Rotational levels of ²⁰⁵Tl³⁵Cl⁺ up to J = 60

For the ²Σ⁺ state of ²⁰⁵Tl³⁵Cl⁺, with electron spin ignored, let ρ = r/(2.651 Å) > 0 be the scaled bond length and z = 1 − 1/ρ. At rotational quantum number J, in cm⁻¹,

H_J = 0.0803(−d²/dρ² + J(J + 1)/ρ²) + V, V = 35450z² − 202000z³ + 450000z⁴.

The constant B = 0.0803 belongs to the reduced mass 29.873 u. V was fitted to B3LYP/def2-TZVPP energies from 2.50 to 2.96 Å (rms error 0.07 cm⁻¹ about its unrounded minimum) and made to keep a single well outside that range; the rounded numbers define H_J.

Bound the lowest eigenvalue E(J) for J ≤ 60, and the rotational constant B₀ = 0.0803⟨1/ρ²⟩ of the J = 0 state. All claims are about this model, not about experiment.

Bounds, including the coefficients of linear ones, the range of B₀'s percentage change and any figure marked "at least", are rounded outwards (lower ones down, upper ones up). Gaps and percentages come from the printed numbers.

By Sturm's theorem V ≥ 12978(z − 0.00171)² − 0.06 for all z < 1. The right side is Kratzer's potential, 12978/ρ² − 25911.62/ρ + 12933.59. Its 1/ρ² term joins the centrifugal one, leaving a Coulomb problem at any J. With g = 12978/0.0803 = 161618.929 and n = ½ + √(g + (J + ½)²),

E(J) ≥ 12978·0.99829²·(1 − g/n²) − 0.06.

At J = 0, n = 402.518879 and E ≥ 32.0; at J = 60, n = 407.045421 and E ≥ 317.4. The curve 13000(z − 0.002)² − 1, also under V and with its own g = 161892.902, gives a lower bound β on the next level when n is raised by 1.

Trial functions ρ^p exp(−bρ) have rational moments. For J = 0 take p = 651.24 and b = 646, so that (1302.48 − k)⟨zᵏ⁺¹⟩ = (10.48 − 2k)⟨zᵏ⟩ + k⟨zᵏ⁻¹⟩ and ⟨z⟩ = 0.00805, ⟨z²⟩ = 0.0008208, ⟨z³⟩ = 1.65×10⁻⁵ and ⟨z⁴⟩ = 1.95×10⁻⁶. The kinetic energy is 0.0803·646²/1301.48 = 25.75 and ⟨V⟩ = 29.10 − 3.33 + 0.88. The sum ε, rounded up below, is an upper bound, and with the variance σ² Temple's lower bound is ε − σ²/(β − ε).

J | Kratzer's bound | p | b | ε | σ² | β | Temple's bound
0 | 32.0 | 651.24 | 646 | 52.4 | 103 | 95 | 49.9
15 | 51.1 | 647.6 | 642 | 71.4 | 103 | 113.9 | 68.9
30 | 105.7 | 638.65 | 632 | 125.8 | 103 | 168.1 | 123.3
45 | 195.0 | 624.4 | 616 | 215.3 | 103 | 256.6 | 212.7
60 | 317.4 | 601.8 | 591 | 339.1 | 103 | 378.1 | 336.3

At J = 60 the gap between the bounds, relative to the rotational energy 286.6, is 7.6% with Kratzer's curve (200 ms) and 0.98% with Temple's (60 ms, given β). Mixing in the powers ρ^(p−2) to ρ^(p+2) gives [338.623, 338.685], or 0.022% (4 ms, given β, p and b), and with ρ^(p−4) to ρ^(p+4) the gap is 0.00032% (6 ms). Those nine functions give 52.08068 ≤ E(0) ≤ 52.08137, 71.04488 ≤ E(15) ≤ 71.04557, 125.43806 ≤ E(30) ≤ 125.43878, 214.87502 ≤ E(45) ≤ 214.87582 and 338.67982 ≤ E(60) ≤ 338.68074.

H_J is linear in λ = J(J + 1), so E is a minimum of linear functions and concave in λ. It lies above the chord from λ = 0 to 3660, and below the line given by the J = 0 trial function, whose ⟨1/ρ²⟩ is 1292²/(1302.48·1301.48). For all 61 values of J at once,

52.08 + 0.0783057λ ≤ E(J) ≤ 52.4 + 0.0790737λ.

At J = 30 (λ = 930) this reads 124.904301 ≤ E ≤ 125.938541. The chord loses 0.53 there, against 20 for Kratzer's curve.

B₀ is the slope at λ = 0, so it lies between the slopes of the chords on either side. The operator is just as well defined for the unphysical λ = ±¼. Thirteen functions give E ≥ 52.0615557 at λ = −¼, E ≤ 52.0813280 at 0 and E ≥ 52.1010883 at ¼, so 0.079041 ≤ B₀ ≤ 0.079090. Zero-point motion thus changes the rotational constant of ²⁰⁵Tl³⁵Cl⁺ by −1.568% to −1.506%. Dunham's first-order estimate, with ω = 2√(0.0803·35450) and a₁ = −202000/35450 − 2, is B + 3B²(1 + a₁)/ω = 0.0790857, not excluded.

Concavity also makes the rigid rotor E(0) + B₀λ an upper bound. Its certified excess, beside the usual centrifugal estimate (0.0803²/35450)λ², is:

J | excess | estimate
15 | [0.004, 0.019] | 0.0105
30 | [0.150, 0.198] | 0.1573
45 | [0.81, 0.93] | 0.7794
60 | [2.69, 2.88] | 2.437

At J = 60 the estimate is too low by at least 0.25.

Gaps and ratios use the printed bounds unless stated. Intermediate decimals and uncertified values are each rounded from full precision.